Lehmann's bounds on two ¹A₁ levels of LiHe₂⁵⁺ (equilateral triangle, R = 0.6 bohr)

Two electrons move in the continuum around fixed nuclei: Li, He(1) and He(2) form an equilateral triangle of side R, where R = 0.6. In atomic units Ĥ = h₁ + h₂ + 1/r₁₂, with h = −∇²/2 − 3/r_Li − 2/r_He(1) − 2/r_He(2). Energies omit the nuclear repulsion, 4/0.6 + 2·6/0.6 ≈ 26.667. The point group is C2v, with Li at (0, 0, 0.30), He(1) at (0, 0.30, −0.22) and He(2) at (0, −0.30, −0.22). In the sector ¹A₁ (totally symmetric), the levels are E₀ ≤ E₁ ≤ …, with each multiplet counted once. Enclose the lowest few together.

Energy bounds are rounded outwards (lower ones and ρ down, upper ones up), and certified gaps are rounded up. The height above E₀ and its percentage come from the printed bounds.

The states of h below −1.16 are counted by the eigenvalues above 1 of its Birman–Schwinger kernel. Expanding that in 1950 Sturmians, with a bound on the rest, shows that eigenvalue number 31 is at most 0.938, so there are only 30: 13×a₁ + 7×b₂ + 7×b₁ + 3×a₂. Gaussian orbitals |i⟩ approximate those, and 4×a₁ + 2×b₂ + a₂ + 2×b₁ more allow for correlation. Bounds on their residuals prove h ≥ Σ eᵢ|i⟩⟨i| − 1.16(1 − P), where P projects on all 39. These are the main ones used below, with their radius about the centre of charge, their mean inverse distance from each kind of centre (which shows where they sit) and their e:

orbital | √⟨r²⟩ | ⟨1/r_Li⟩ | ⟨1/r_He(1)⟩ | e
1a₁ | 0.491 | 2.90 | 2.15 | −11.791
2a₁ | 0.755 | 2.07 | 1.73 | −6.590
3a₁ | 1.4 | 1.07 | 0.94 | −4.126
4a₁ | 1.7 | 0.85 | 0.84 | −2.891
5a₁ | 1.8 | 0.79 | 0.73 | −2.719
6a₁ | 1.7 | 0.73 | 0.74 | −2.640
7a₁ | 2.7 | 0.55 | 0.51 | −2.077

Without repulsion a configuration has its bare energy, the sum of its e. A state with an electron outside P is only known to lie above −11.791 − 1.16 = −12.951, a ceiling on every bound from these orbitals. Bazley's projection restores part of the repulsion: by Cauchy–Schwarz, 1/r₁₂ is at least the operator that is (Q r₁₂ Q)⁻¹ on a set Q of configurations and 0 elsewhere, so that replacement lowers every level.

Alone in Q, a configuration is lifted by 1/⟨r₁₂⟩, which is less than its true ⟨1/r₁₂⟩, while the others stay at their bare energies. The lowest few are:

sector | configuration | bare | ⟨r₁₂⟩ | bare + 1/⟨r₁₂⟩ | ⟨1/r₁₂⟩
¹A₁ | (1a₁)² | −11.791 − 11.791 = −23.582 | 0.6279 | −21.99 | 2.08
¹A₁ | 1a₁ 2a₁ | −11.791 − 6.590 = −18.381 | 0.7141 | −16.98 | 1.92
¹A₁ | 1a₁ 3a₁ | −11.791 − 4.126 = −15.917 | 1.324 | −15.16 | 1.04
¹A₁ | 1a₁ 4a₁ | −11.791 − 2.891 = −14.682 | 1.626 | −14.07 | 0.822
¹A₁ | 1a₁ 5a₁ | −11.791 − 2.719 = −14.510 | 1.700 | −13.92 | 0.759
¹A₁ | 1a₁ 6a₁ | −11.791 − 2.640 = −14.431 | 1.619 | −13.81 | 0.747
¹A₁ | 1a₁ 7a₁ | −11.791 − 2.077 = −13.868 | 2.553 | −13.48 | 0.542

That projection supplies a ρ ≤ Eₙ. Take the lowest n Ritz functions ψ of K correlated Gaussians, with upper bounds λ and residuals r = (Ĥ − λ)ψ. If their matrix of (Ĥ − x)(Ĥ − ρ) has k negative eigenvalues, then at least k levels lie between x and ρ, so Eₙ₋ₖ > x. That is Lehmann's bound. Even with half its kinetic energy, h is certified to stay above −16.4. So with T the electrons' kinetic energy and any s > 0, Ĥ + c ≥ (T + s)/2 for c = 32.8 + s/2. Dividing the product by Ĥ + c gives a weighted bound, in which (ρ + c)μ takes the place of ‖r‖² when x is near λ, for a certified μ ≥ 2⟨r|(T + s)⁻¹|r⟩. For comparison, "one by one" estimates the gap from applying that to single functions from the top down, each taking as its ρ the better of the result for the level above and Bazley's bound on it.

¹A₁ has 17·18/2 (a₁⊗a₁) + 9·10/2 (b₂⊗b₂) + 9·10/2 (b₁⊗b₁) + 4·5/2 (a₂⊗a₂) = 253 configurations. With Q made from the lowest orbitals:

orbitals | size of Q | E₀ ≥ | E₁ ≥ | E₂ ≥
1 | 1 | −21.990 | −18.381 | −15.917
2 | 3 | −21.955 | −16.972 | −15.917
3 | 4 | −21.936 | −16.969 | −15.917
4 | 5 | −21.928 | −16.969 | −15.917
6 | 12 | −21.884 | −16.933 | −15.118
9 | 21 | −21.880 | −16.904 | −15.113
13 | 34 | −21.873 | −16.902 | −15.111
30 | 153 | −21.853 | −16.881 | −15.070
34 | 187 | −21.843 | −16.840 | −15.069
39 | 253 | −21.714 | −16.724 | −14.988

Take n = 2, ρ = −14.988, s = 10 and c = 37.8. In brackets is each Ritz value's gap to its weighted lower bound, with both rounded outwards:

K | λ₀ | λ₁ | seconds
8 | −21.504 (0.646) | −16.451 (3.372) | 0.7
16 | −21.565 (0.196) | −16.552 (1.264) | 1.2
32 | −21.586 (0.041) | −16.594 (0.233) | 2.6
64 | −21.5902 (0.0061) | −16.601 (0.036) | 6.4
128 | −21.59089 (0.00076) | −16.6019 (0.0043) | 19
256 | −21.590968 (0.000090) | −16.60208 (0.00069) | 72

At K = 256, the certified gaps compare with the estimates from the matrix's diagonal alone:

level | ‖r‖²/(ρ − λ) | unweighted gap | μ(ρ + c)/(ρ − λ) | weighted gap | one by one
E₀ | 0.730/6.602968 ≈ 0.11 | 0.12 | 2.58×10⁻⁵·22.812/6.602968 ≈ 8.9×10⁻⁵ | 0.000090 | 0.00011
E₁ | 0.735/1.61408 ≈ 0.46 | 0.46 | 4.76×10⁻⁵·22.812/1.61408 ≈ 0.00067 | 0.00069 | 0.00067

level | leading configurations (uncertified) | best enclosure | height above E₀
E₀ | (1a₁)² 99% | [−21.591058, −21.590968] | —
E₁ | 1a₁ 2a₁ 97% | [−16.60277, −16.60208] | [4.988198, 4.988978] (±0.0078%)